Contact forces on a line: energy bounds for AAABBB with masses 1 : 6

Particles on a continuous line, at zero total momentum, have H = Σpᵢ²/2mᵢ − Σgᵢⱼ δ(xᵢ − xⱼ), with ħ = 1, masses m_A = 1 and m_B = 6, and couplings g_AA = 1, g_AB = 4 and g_BB = −1. Like particles are bosons. Bound the bottom E of the spectrum of AAABBB, and test its stability.

Bounds given as decimals are rounded outwards (lower ones down, upper ones up), and decimal values of ε down. Percentages come from the printed numbers.

Pairs. If the kinetic energy is shared out as Σaᵢⱼpᵢⱼ², with pᵢⱼ conjugate to xᵢ − xⱼ, each attractive pair contributes at least −g²/4a. With μ the reduced mass, the naive a = 1/(10μ) drops the pairs' overall motion, and Hall and Post's a = (mᵢ + mⱼ)/(2μΣm) does not. Their optimized version also mixes spectators' momenta into each pᵢⱼ (particles are numbered alphabetically). Percentages are gaps to the best upper bound, relative to its size.
The attractive pairs AA and AB get a = (1/5, 7/60) and E ≥ 3 × (−5/4) + 9 × (−240/7) = −8745/28 (216%), or a = (2/21, 7/36) and E ≥ 3 × (−21/8) + 9 × (−144/7) = −10809/56 (95%). With p₁₂ = (p₁ − p₂)/2 and p₁₄ = (p₁ − p₄)/2 − (49/200)(p₂ + p₃) − (7/40)(p₅ + p₆), the shares can be a = (0.08299, 0.2629), rounded down, and E ≥ −145.98 (48%).

Orderings. Cut space into the orderings of the particles, and split each contact's g into shares y and y′ for the two orderings that meet there. In one ordering, give the particles numbers u that step up by y from left to right. Completing the squares |∂ᵢΨ + 2mᵢuᵢΨ|², with Σmu shifted to 0, absorbs those shares and leaves the energy ε = −2[Σmu² − (Σmu)²/Σm], so E ≥ min ε. One choice is y = g/2. Another is Barta's, 2mᵢuᵢ = −∂ᵢ ln ψ for ψ = exp(−Σκᵢⱼ|xᵢ − xⱼ|) with κ = μg, and then ε is ψ's local energy. Mirror images are counted together.
Here κ = 1/2 (AA), 24/7 (AB) and −3 (BB).
ordering | ε for y = g/2 | 2mu from ψ | its ε
AAABBB | −193/7 | −79/7, −72/7, −65/7, 114/7, 72/7, 30/7 | −1345/7
AABABB | −4105/21 | −79/7, −72/7, 66/7, −17/7, 72/7, 30/7 | −961/7
AABBAB | −1075/7 | −79/7, −72/7, 66/7, 24/7, 31/7, 30/7 | −6679/49
AABBBA | −475/21 | −79/7, −72/7, 66/7, 24/7, −18/7, 79/7 | −9271/49
ABAABB | −4009/21 | −79/7, 18/7, −24/7, −17/7, 72/7, 30/7 | −4087/49
ABABAB | −3280/7 | −79/7, 18/7, −24/7, 24/7, 31/7, 30/7 | −577/7
ABABBA | −3625/21 | −79/7, 18/7, −24/7, 24/7, −18/7, 79/7 | −6631/49
ABBAAB | −1171/7 | −79/7, 18/7, −24/7, 24/7, 31/7, 30/7 | −577/7
BAAABB | −1297/7 | −30/7, −31/7, −24/7, −17/7, 72/7, 30/7 | −1495/49
BAABAB | −9673/21 | −30/7, −31/7, −24/7, 24/7, 31/7, 30/7 | −1447/49
Halving is limited by ABABAB, where u = (0, 2, 4, 6, 8, 10) and E ≥ −2[920 − 120²/21] = −3280/7 (374%). Barta's choice is limited by AAABBB, and gives E ≥ −1345/7 (94%).

Best shares. Maximizing min ε, with y + y′ ≥ g at each contact, is a convex problem, whose solution is rounded here. The last column compares its multipliers with the orderings' probabilities in the best one-term trial state, each rounded so that they add up to 1.
ordering | y | ε | probability
AAABBB | 0.5, 0.5, 4.43, −0.5, −0.5 | −107.93 | 0.090 / 0.059
AABABB | 0.5, 4.05, −0.43, 1.89, −0.5 | −108.35 | 0.096 / 0.079
AABBAB | 0.5, 4.39, −0.5, 2.11, −0.49 | −108.12 | 0.113 / 0.102
AABBBA | 0.5, 4.49, −0.5, −0.5, 4.49 | −108.09 | 0.211 / 0.137
ABAABB | 3.79, −0.05, 0.5, 2.21, −0.5 | −107.96 | 0.071 / 0.089
ABABAB | 4.03, −0.39, 1.67, 1.79, −0.42 | −108.51 | 0.088 / 0.115
ABABBA | 4.08, −0.49, 2, −0.5, 4.42 | −108.03 | 0.181 / 0.153
ABBAAB | 4.29, −0.5, 2.33, 0.5, −0.08 | −107.88 | 0.083 / 0.115
BAAABB | 0.21, 0.5, 0.5, 2.45, −0.5 | −108.10 | 0.029 / 0.066
BAABAB | −0.03, 0.5, 2, 1.55, −0.29 | −107.64 | 0.038 / 0.085
So E ≥ −108.51, and with six decimals in y, E ≥ −108.09 (9.3%, 0.1 s).

Upper bounds. The state exp(−Σ c × gap between neighbours) is continuous if each rate c depends only on the two groups that the gap separates, and an ordering then has weight Π1/c, as does its mirror image.
Barta's ψ has c = 79/7 (A|AABBB), 30/7 (B|AAABB), 151/7 (AA|ABBB), 61/7 (AB|AABB), 102/7 (BB|AAAB), 216/7 (AAA|BBB) and 85/7 (AAB|ABB), and the weighted mean of its ε gives E ≤ −65.28. Rates (9.7, 13, 19, 17, 22, 27, 20) give −96.65, and a sum of six such terms gives −98.87 (3.6 s).

Result. The same method bounds the fragments, whose energies are the break-up thresholds. For the whole cluster, −108.09 ≤ E ≤ −98.87. The thresholds obey E(AAABB) ≥ −64.62, E(AABBB) ≥ −63.71, E(AABB) + E(AB) ≥ −45.17 and E(ABB) + E(AAB) ≥ −32.78, and the rest are no lower than the last, so AAABBB is stable by at least 34.